LiH³⁺ at a bond length of 0.8: a moment bootstrap for the energy, and which identities to add

An electron moves around two fixed nuclei on the z axis: A, of charge 3, at z = −0.4, and B, of charge 1, at z = 0.4. Its distances are a from A and b from B. E is the ground-state energy. In atomic units, without the constant Coulomb energy between A and B,
  H = −∇²/2 + V, with V = −3/a − 1/b.
A large variational calculation gives E ≈ −5.77044 (computed), and the continuum starts at 0. The task is to prove a lower bound without a basis set.

Use the prolate spheroidal coordinates λ = 5(a + b)/4 and μ = 5(a − b)/4, and let p = λ² − μ², so that λ ≥ 1, −1 ≤ μ ≤ 1 and V = 5μ/p − 10λ/p. The lowest state is unique and has no nodes, so it is a function of λ and μ. With Δ = ∇²,
  |∇λ|² = 25(λ² − 1)/(4p), |∇μ|² = 25(1 − μ²)/(4p), ∇λ·∇μ = 0, Δλ = 25λ/(2p), Δμ = −25μ/(2p).

Let ψ be the lowest state, ⟨X⟩ the mean of X with weight |ψ|², and g = ∇ ln ψ. For any function f, ⟨f(H − E)⟩ = 0, which after integrating by parts reads
  ⟨f|g|²/2 + f(V − E) − Δf/4⟩ = 0.
For any vector field Y, integrating by parts gives
  ⟨Y·g + div Y/2⟩ = 0,
where div(h∇v) = ∇h·∇v + hΔv. Here Y and ∇f must stay bounded near the charges, have no jumps, and grow at most like a power, so that no boundary term is left. The bootstrap keeps a few of these identities, forgets that they come from a wave function, and allows any probability distribution of the configuration and of g that satisfies them. The bound is the lowest energy of any allowed distribution. An identity that this distribution already satisfies can't improve it alone. One that it violates may not either, if other distributions tie with it. To prove a bound, add the identities with multipliers, so that f and Y become sums. Completing the square in g gives
  ⟨f(V − E) − Δf/4 + div Y/2 − |Y|²/(2f)⟩ ≤ 0, provided that f ≥ 0.
So if the function in these brackets is nowhere negative with E₀ in place of E, then (E − E₀)⟨f⟩ ≥ 0, and E ≥ E₀. “Proved” means that this was verified rigorously for all configurations by Bernstein subdivision. Proved bounds are rounded down, and the gaps and their percentages come from the bounds and E as printed. Limits are for ε → 0⁺, and a vanishing probability can still add to a mean that is large there. The distributions are rounded, so they meet even the kept identities only to within about 3% of their terms.

Each round scans a list of 28 simple identities for single additions, taking each f with its matching Y. It also looks for groups, by adding all the identities up to some degree and, if they gain, dropping the least useful in turn. It sets aside additions that gain too little, are numerically doubtful, or would bring more than 6 new identities or 17 in all. Of the rest it keeps the one with the largest estimate of ln(old gap/new gap)/(n + 1), even if another has a better bound. Here n is the number of identities added, and the gap is to the computed E. Any other additions shown are picked afterwards, and only if their bounds are worse and don't nearly tie. The tests on the distributions also come afterwards, and play no part in the choice.

Start with (1) and (2):
  (1) f = 1: ⟨|g|²⟩/2 + 5⟨μ/p⟩ − 10⟨λ/p⟩ − E = 0.
  (2) Y = ∇λ: ⟨∇λ·g⟩ + 25⟨λ/p⟩/4 = 0.
With f = 1 and Y = 2.4∇λ, E ≥ −18 is proved, which leaves a gap of 12 to the computed E.
The allowed distribution with the lowest energy is about this one (computed), which no wave function has:
  probability 1 at λ = 1/ε + 1, μ = 0 (far away, in the midplane), with g = −2.4∇λ
  probability 4.8ε at λ = 1, μ = ε − 1 (at A), with g = −2.4∇λ

Round 1. Some of the candidate identities, tested on this distribution with E = −18:
  (3) Y = ∇μ: ⟨∇μ·g⟩ − 25⟨μ/p⟩/4 = 0.
    Here the left side is 0 + 15.0 ≈ 15.0.
  (4) f = λμ: ⟨λμ|g|²⟩/2 + 5⟨λμ²/p⟩ − 10⟨λ²μ/p⟩ − E⟨λμ⟩ = 0.
    Here the left side is 0 + 12.0 + 24.0 + 0 ≈ 36.0.
  (5) Y = λμ∇λ: ⟨λμ∇λ·g⟩ + 75⟨λ²μ/p⟩/8 − 25⟨μ/p⟩/8 = 0.
    Here the left side is 0 − 22.5 + 7.5 ≈ −15.0.
  (6) Y = μ∇μ: ⟨μ∇μ·g⟩ + 25⟨1/p⟩/8 − 75⟨μ²/p⟩/8 = 0.
    Here the left side is 0 + 7.5 − 22.5 ≈ −15.0.
Adding identities to those kept so far would give (computed):
  (3): E ≥ −8.0
  (4) and (5): no gain (meaning under about 1% of what is left to gain)
  (6): E ≥ −7.1
  (3) and (6): E ≥ −6.0
Keep (3) and (6). With f = 1 and Y = 1.32∇λ + (0.83 − 0.34μ)∇μ, E ≥ −6.04 is proved, which leaves a gap of 0.27.
The allowed distribution with the lowest energy is about this one (computed), which no wave function has:
  probability 0.909 at λ = 1.45, μ = −0.7 (0.30 from A), with g = −1.32∇λ − 1.07∇μ
  probability 0.091 at λ = 1.44, μ = 1 (on the axis, 0.18 from B), with g = −1.32∇λ − 0.49∇μ

Round 2. Some of the candidate identities, tested on this distribution with E = −6.04:
  (7) Y = λ∇μ: ⟨λ∇μ·g⟩ − 25⟨λμ/p⟩/4 = 0.
    Here the left side is −2.79 + 2.81 ≈ 0.02.
  (8) f = μ: ⟨μ|g|²⟩/2 + 25⟨μ/p⟩/8 − 10⟨λμ/p⟩ + 5⟨μ²/p⟩ − E⟨μ⟩ = 0.
    Here the left side is −2.59 − 0.97 + 4.50 + 1.80 − 3.29 ≈ −0.55.
  (9) Y = μ∇λ: ⟨μ∇λ·g⟩ + 25⟨λμ/p⟩/4 = 0.
    Here the left side is 2.84 − 2.81 ≈ 0.03.
  (10) Y = μ²∇μ: ⟨μ²∇μ·g⟩ + 25⟨μ/p⟩/4 − 25⟨μ³/p⟩/2 = 0.
    Here the left side is −0.94 − 1.94 + 1.36 ≈ −1.52.
  (11) f = μ²: ⟨μ²|g|²⟩/2 − 25⟨1/p⟩/8 + 75⟨μ²/p⟩/8 − 10⟨λμ²/p⟩ + 5⟨μ³/p⟩ − E⟨μ²⟩ = 0.
    Here the left side is 2.66 − 2.03 + 3.38 − 5.23 − 0.54 + 3.24 ≈ 1.48.
  (12) Y = μ²∇λ: ⟨μ²∇λ·g⟩ + 25⟨λμ²/p⟩/4 = 0.
    Here the left side is −3.26 + 3.27 ≈ 0.01.
Adding identities to those kept so far would give (computed):
  (7): no gain
  (8) and (9): E ≥ −5.890
  (9): no gain
  (10): E ≥ −5.862
  (11) and (12): E ≥ −5.886
Keep (10). With f = 1 and Y = 1.29∇λ + (0.92 − 0.333μ − 0.12μ²)∇μ, E ≥ −5.862 is proved, which leaves a gap of 0.092.
The allowed distribution with the lowest energy is about this one (computed), which no wave function has:
  probability 0.744 at λ = 1.46, μ = −0.43 (0.41 from A), with g = −1.29∇λ − 1.04∇μ
  probability 0.22 at λ = 1.46, μ = −1 (on the axis, 0.18 from A), with g = −1.29∇λ − 1.13∇μ
  probability 0.036 at λ = 1.46, μ = 1 (on the axis, 0.18 from B), with g = −1.29∇λ − 0.467∇μ

Round 3. Some of the candidate identities, tested on this distribution with E = −5.862:
  (7) as above.
    Here the left side is −2.96 + 2.98 ≈ 0.02.
  (13) Y = λ∇λ: ⟨λ∇λ·g⟩ + 75⟨λ²/p⟩/8 − 25⟨1/p⟩/8 = 0.
    Here the left side is −8.1 + 12.2 − 1.9 ≈ 2.2.
  (11) as above.
    Here the left side is 1.94 − 1.90 + 2.78 − 4.33 − 0.96 + 2.31 ≈ −0.16.
  (12) as above.
    Here the left side is −2.71 + 2.71 ≈ 0.00.
  (14) f = λ²: ⟨λ²|g|²⟩/2 + 25⟨1/p⟩/8 − 75⟨λ²/p⟩/8 − 10⟨λ³/p⟩ + 5⟨λ²μ/p⟩ − E⟨λ²⟩ = 0.
    Here the left side is 9.9 + 1.9 − 12.2 − 18.9 − 3.5 + 12.5 ≈ −10.3.
  (9) as above.
    Here the left side is 2.98 − 2.98 ≈ 0.00.
  (8) as above.
    Here the left side is −2.38 − 1.02 + 4.77 + 1.48 − 2.95 ≈ −0.10.
  (15) f = λ: ⟨λ|g|²⟩/2 − 25⟨λ/p⟩/8 − 10⟨λ²/p⟩ + 5⟨λμ/p⟩ − E⟨λ⟩ = 0.
    Here the left side is 6.8 − 2.8 − 13.0 − 2.4 + 8.6 ≈ −2.8.
Adding identities to those kept so far would give (computed):
  (7): no gain
  (11), (12), (13) and (14): E ≥ −5.789
  (9): no gain
  (8) and (9): E ≥ −5.852
  (13) and (15): E ≥ −5.860
Keep (11), (12), (13) and (14). Leaving one of them out would give, for example (computed):
  (12), (13) and (14) alone: E ≥ −5.804
  (11), (13) and (14) alone: E ≥ −5.806
With f = 1 + 0.006λ² − 0.114μ² and Y = (1.2369 + 0.056λ − 0.16μ²)∇λ + (0.9454 − 0.424μ − 0.24μ²)∇μ, E ≥ −5.7898 is proved, which leaves a gap of 0.019.
The allowed distribution with the lowest energy is about this one (computed), which no wave function has:
  probability 0.582 at λ = 1.35, μ = −0.48 (0.35 from A), with g = −1.3∇λ − 1.11∇μ
  probability 0.17 at λ = 2.54, μ = −0.48 (0.82 from A), with g = −1.33∇λ − 1.08∇μ
  probability 0.14 at λ = 2.66, μ = −1 (on the axis, 0.66 from A), with g = −1.32∇λ − 1.22∇μ
  probability 0.083 at λ = 1.22, μ = −1 (on the axis, 0.088 from A), with g = −1.28∇λ − 1.26∇μ
  probability 0.025 at λ = 1.06, μ = 0.78 (0.11 from B), with g = −1.28∇λ − 0.5∇μ

Round 4. Some of the candidate identities, tested on this distribution with E = −5.7898:
  (7) as above.
    Here the left side is −3.06 + 3.12 ≈ 0.06.
  (8) as above.
    Here the left side is −2.87 − 1.07 + 4.99 + 1.57 − 3.27 ≈ −0.65.
  (9) as above.
    Here the left side is 3.55 − 3.12 ≈ 0.43.
  (16) Y = μ³∇μ: ⟨μ³∇μ·g⟩ + 75⟨μ²/p⟩/8 − 125⟨μ⁴/p⟩/8 = 0.
    Here the left side is 0.20 + 2.93 − 3.62 ≈ −0.49.
Adding identities to those kept so far would give (computed):
  (7): E ≥ −5.7892
  (8) and (9): E ≥ −5.7841
  (16): E ≥ −5.7779
Keep (16). With f = 1 + 0.006λ² − 0.0142μ² and Y = (1.2331 + 0.057λ − 0.03μ²)∇λ + (0.9488 − 0.3231μ − 0.16μ² − 0.033μ³)∇μ, E ≥ −5.7782 is proved, which leaves a gap of 0.0078.
The allowed distribution with the lowest energy is about this one (computed), which no wave function has:
  probability 0.329 at λ = 1.33, μ = −0.87 (0.18 from A), with g = −1.29∇λ − 1.13∇μ
  probability 0.32 at λ = 2.6, μ = −0.65 (0.78 from A), with g = −1.32∇λ − 1.06∇μ
  probability 0.32 at λ = 1.25, μ = −0.23 (0.41 from A), with g = −1.29∇λ − 1.01∇μ
  probability 0.031 at λ = 1.1, μ = 0.69 (0.16 from B), with g = −1.28∇λ − 0.639∇μ

Round 5. Some of the candidate identities, tested on this distribution with E = −5.7782:
  (15) as above.
    Here the left side is 8.2 − 2.7 − 13.0 − 2.5 + 9.8 ≈ −0.2.
  (8) as above.
    Here the left side is −2.74 − 1.05 + 4.90 + 1.49 − 3.16 ≈ −0.56.
  (9) as above.
    Here the left side is 3.49 − 3.06 ≈ 0.43.
  (7) as above.
    Here the left side is −2.93 + 3.06 ≈ 0.13.
  (17) Y = λ²∇μ: ⟨λ²∇μ·g⟩ − 25⟨λ²μ/p⟩/4 = 0.
    Here the left side is −4.38 + 4.77 ≈ 0.39.
Adding identities to those kept so far would give (computed):
  (15): E ≥ −5.7771
  (8) and (9): E ≥ −5.7769
  (7): E ≥ −5.7768
  (17): E ≥ −5.7764
Keep (17). With f = 1 + 0.007λ² − 0.0084μ² and Y = (1.22444 + 0.063λ − 0.015μ²)∇λ + (0.94047 − 0.315μ + 0.0056λ² − 0.152μ² − 0.033μ³)∇μ, E ≥ −5.7766 is proved, which leaves a gap of 0.0062.
One more round was tried, but did not end in a better proved bound.

With 11 identities, the gap is 0.050% of the first one, and 0.11% of the binding energy.